Cluster expansion of a lattice gas on the square bilayer: how to share the energy among clusters

The infinite square bilayer consists of the integer points (x, y, z) with z = 0 or 1, with metric R² = x² + y² + z². Each site has an occupation n = 0 or 1, and H = Σ V nᵢnⱼ + Σ W nᵢnⱼnₖ − Σ μ nᵢ, counting each pair once, with couplings labelled by symmetry class. W acts on every image of the right triangle (0,0,0), (1,0,0), (0,0,1) (4 per site).

class | R² | example | pairs per site
1 | 1 | (0,0,0) to (1,0,0), Δz = 0 | 2
1′ | 1 | (0,0,0) to (0,0,1), Δz = ±1 | 1/2

Bound the ground-state energy per site, E₀, for (V₁, V₁′, W, μ) = (4, −1, 1, 13), (5, 1, 1, 13) and (3, 1, −1, 8).

With spatial averages θ = ⟨n⟩, P = ⟨nᵢnⱼ⟩ and T = ⟨nᵢnⱼnₖ⟩, the energy per site is E = 2V₁P₁ + (1/2)V₁′P₁′ + 4WT − μθ. If a cluster's energy ε averages to E over its symmetry images, then E₀ ≥ min ε. Equal shares divide each coefficient by the number of such terms in the cluster. Optimized shares, from a linear program, move weight between terms that are congruent under the lattice's symmetries. Consistent marginals also allow differences of congruent products that are not in H, which average to zero too. Every bound is checked exactly on all states. The clusters need not be nested, and a site's letter also stands for its value.

sites | cluster | terms in θ, P₁, P₁′, T | states up to symmetry
4 | a (0,0,0), b (1,0,0), c (0,0,1), d (1,0,1) | 4, 2, 2, 4 | 7
8 | a (0,0,0), b (1,0,0), c (0,1,0), d (1,1,0), e (0,0,1), f (1,0,1), g (0,1,1), k (1,1,1) | 8, 8, 4, 16 | 34
10 | a (0,−1,0), b (−1,0,0), c (0,0,0), d (1,0,0), e (0,1,0), f (0,−1,1), g (−1,0,1), k (0,0,1), l (1,0,1), m (0,1,1) | 10, 8, 5, 16 | 123
12 | a (0,0,0), b (1,0,0), c (2,0,0), d (0,1,0), e (1,1,0), f (2,1,0), g (0,0,1), k (1,0,1), l (2,0,1), m (0,1,1), o (1,1,1), p (2,1,1) | 12, 14, 6, 28 | 592

The 4-site cluster can be checked by hand. The table below lists its states up to symmetry, with their sums of the terms in θ, P₁, P₁′, T, and their energies.
For (4, −1, 1, 13), equal shares for (θ, P₁, P₁′, T) are (−13/4, 4, −1/4, 1), which gives ε₁ ≥ −27/4.
For (5, 1, 1, 13), equal shares are (−13/4, 5, 1/4, 1), which gives ε₂ ≥ −13/2.
For (3, 1, −1, 8), equal shares are (−2, 3, 1/4, −1), which gives ε₃ ≥ −11/2.

abcd | sums of its terms | 4ε₁ | 4ε₂ | 4ε₃
0000 | 0, 0, 0, 0 | 0 | 0 | 0
0001 | 1, 0, 0, 0 | −13 | −13 | −8
0011 | 2, 1, 0, 0 | −10 | −6 | −4
0101 | 2, 0, 1, 0 | −27 | −25 | −15
0110 | 2, 0, 0, 0 | −26 | −26 | −16
0111 | 3, 1, 1, 1 | −20 | −14 | −15
1111 | 4, 2, 2, 4 | −6 | 6 | −22

For (4, −1, 1, 13), take particles only where x + y ≡ 0 mod 2 (4-site cell). Its moments (θ, P₁, P₁′, T) are (1/2, 0, 1/2, 0), so E₀ ≤ −27/4. The table gives a lowest state of each cluster under equal shares, and its lower bounds. Gaps, in brackets, are relative to the ordering energy (a uniformly random configuration’s energy minus this one’s), −33/8 + 27/4 = 21/8. Consistent marginals gain nothing over optimized shares on these clusters. An entry “same” repeats the bound to its left.

sites | lowest state | equal | optimized
4 | 0101 | −27/4 | same
8 | 01100110 | −27/4 | same
10 | 1101111011 | −54/5 (154%) | −27/4
12 | 010101010101 | −27/4 | same

So E₀ = −27/4. On 10 sites equal shares pick 1101111011, which, averaged over the cluster's symmetries, gives ⟨c⟩ = 0 but ⟨a⟩ = 1, although these are congruent.

For (5, 1, 1, 13), take particles only where x + y + z ≡ 0 mod 2 (4-site cell). Its moments are (1/2, 0, 0, 0), so E₀ ≤ −13/2. Gaps, in brackets, are relative to the ordering energy, −27/8 + 13/2 = 25/8. Consistent marginals gain nothing over optimized shares on these clusters.

sites | lowest state | equal | optimized
4 | 0110 | −13/2 | same
8 | 01101001 | −13/2 | same
10 | 1101111011 | −10 (112%) | −13/2
12 | 010101101010 | −13/2 | same

So E₀ = −13/2.

For (3, 1, −1, 8), take the full lattice. Its moments are (1, 1, 1, 1), so E₀ ≤ −11/2. Gaps, in brackets, are relative to the ordering energy, −23/8 + 11/2 = 21/8. Consistent marginals gain nothing over optimized shares on these clusters.

sites | lowest state | equal | optimized
4 | 1111 | −11/2 | same
8 | 11111111 | −11/2 | same
10 | 1101111011 | −6 (19%) | −11/2
12 | 111111111111 | −11/2 | same

So E₀ = −11/2.

The linear programs for the two largest clusters took 0.06 s on 10 sites and 0.2 s on 12 sites.